A random-field ferromagnet on the ruby lattice, repeating every 24 sites

The infinite ruby lattice has sites (−1,−1), (2,−1), (1,1), (3,1), (−1,2), (1,3), repeated with periods (5,0) and (0,5), with metric R² = x² + xy + y². Spins σ = ±1 have H = −Σ J σσ′ − Σ η σ, with bonds on the pairs at R² = 3 and those at 4. The couplings have periods (10,0) and (0,10). A cell's sites are a (−1,−1), b (2,−1), c (4,−1), d (7,−1), e (1,1), f (3,1), g (6,1), h (8,1), i (−1,2), j (4,2), k (1,3), l (6,3), m (−1,4), n (2,4), o (4,4), p (7,4), q (1,6), r (3,6), s (6,6), t (8,6), u (−1,7), v (4,7), w (1,8), x (6,8). Two letters name a bond, which may cross into the next cell. Unless listed, J = 1 and η = 0.

Sample 1: η = 1 on b, p; η = −2 on n; η = 2 on e, f, t; η = −3 on c, o; η = 4 on s.
Sample 2: η = −1 on d, n; η = 1 on s; η = −2 on j; η = 2 on p; η = −3 on u, x; η = 3 on a, r; η = −4 on c, f, k; η = 4 on e, o, q.
Sample 3: η = 1 on a; η = −2 on k, q; η = 2 on d, m; η = −3 on n, p; η = 3 on s; η = −4 on g, t; η = 4 on h, v.
Sample 4: η = −1 on m; η = 1 on n, v; η = −2 on l, t; η = 2 on f, k, p; η = −3 on h, r, u; η = 3 on w; η = −4 on o.

Bound each sample's ground-state energy per cell, E₀, over all configurations of the infinite lattice.

Per cell, E = −S + 2W, where S is the sum of the strengths |J| and |η|, and W is that sum over the broken (positive) terms. A path of bonds between opposite fields, written [a…b], must break a bond or an end's field. If such paths are weighted so that those through each term add to at most its strength, their total weight is at most W. Those tried here repeat no letter and have at most 6 terms.

Sample 1 has S = 68. Its shortest candidates have 3 terms ([bc], [cf]), and the best weights give W ≥ 2. Breaking bc, cf in every cell would pay for these, but gives [bvc] no break. Allowing up to 4, 5 terms (13, 41 candidates) gives 6, 8.
The certificate puts weight 1 on [bc], [cf], [cxt], [ekn], [fjo], [olp], [nqut], [orvs]. So E₀ ≥ −68 + 2·8 = −52.
Setting σ = +1 on the whole cell breaks c, n, o (a single letter is a field), so W = 8 and E₀ = −52. The shortest paths proved 25% of W.

Sample 2 has S = 91. Its shortest candidates have 3 terms ([ad], [au], [ef], [ek], [jo], [no], [nq], [qu], [sx]), and the best weights give W ≥ 8. Breaking ad, au, ef, ek, jo, qu, sx, n in every cell would pay for these, but gives [cbe] no break. Allowing up to 4, 5 terms (37, 124 candidates) gives 13, 16.
The certificate puts weight 1 on [au], [ek], [ef], [jo], [no], [qu], [sx], [adx], [cbe], [cvr], [knq], [ahgj], [dglo], [eimk], [pstx], [pmtu]. So E₀ ≥ −91 + 2·16 = −59.
Setting σ = −1 only on c, d, f, g, j, k, m, n, t, u, x breaks ad, au, bc, cv, ef, ek, gh, gl, im, jo, mp, no, nq, qu, st, sx, so W = 16 and E₀ = −59. The shortest paths proved 50% of W. A ground state can break terms with spare strength only at zero density, and here these are aw, bv, bw, cf, cx, du, fj, fk, hi, hl, ip, jn, lp, or, qr, qw, rw, sv, c, f, k, o, q, r.

Sample 3 has S = 82. Its shortest candidates have 3 terms ([dg], [gh], [km], [mp], [mt], [ps], [st]), and the best weights give W ≥ 6. Breaking dg, gh, ps, st, m in every cell would pay for these, but gives [awq] no break. Allowing up to 4, 5 terms (24, 77 candidates) gives 12, 15.
The certificate puts weight 1 on [dg], [gh], [mt], [mp], [ps], [st], [auq], [dut], [glh], [hip], [sxt], [hawq], [kebv], [kfcv], [norv]. So E₀ ≥ −82 + 2·15 = −52.
Setting σ = +1 only on s, v breaks bv, cv, ps, rv, st, sx, a, d, h, m, so W = 15 and E₀ = −52. The shortest paths proved 40% of W. Strength is spare on ad, bc, bw, cx, dx, ef, ei, fj, gj, im, jn, jo, km, kn, lo, lp, nq, qr, rw, sv, g, n, v.

Sample 4 has S = 77. Its shortest candidates have 3 terms ([km], [lp], [mp], [no], [rv], [rw]), and the best weights give W ≥ 5. Breaking lp, no, rv, rw, m in every cell would pay for these, but gives [fjo] no break. Allowing up to 4, 5 terms (29, 89 candidates) gives 10, 11.
The certificate puts weight 1 on [km], [lp], [no], [rv], [rw], [fjo], [haw], [pst], [uqw], [feih], [knqr]. So E₀ ≥ −77 + 2·11 = −55.
Setting σ = −1 on the whole cell breaks f, k, n, p, v, w, so W = 11 and E₀ = −55. The shortest paths proved 45% of W.

All this took 0.2 s, with the cell's paths already listed.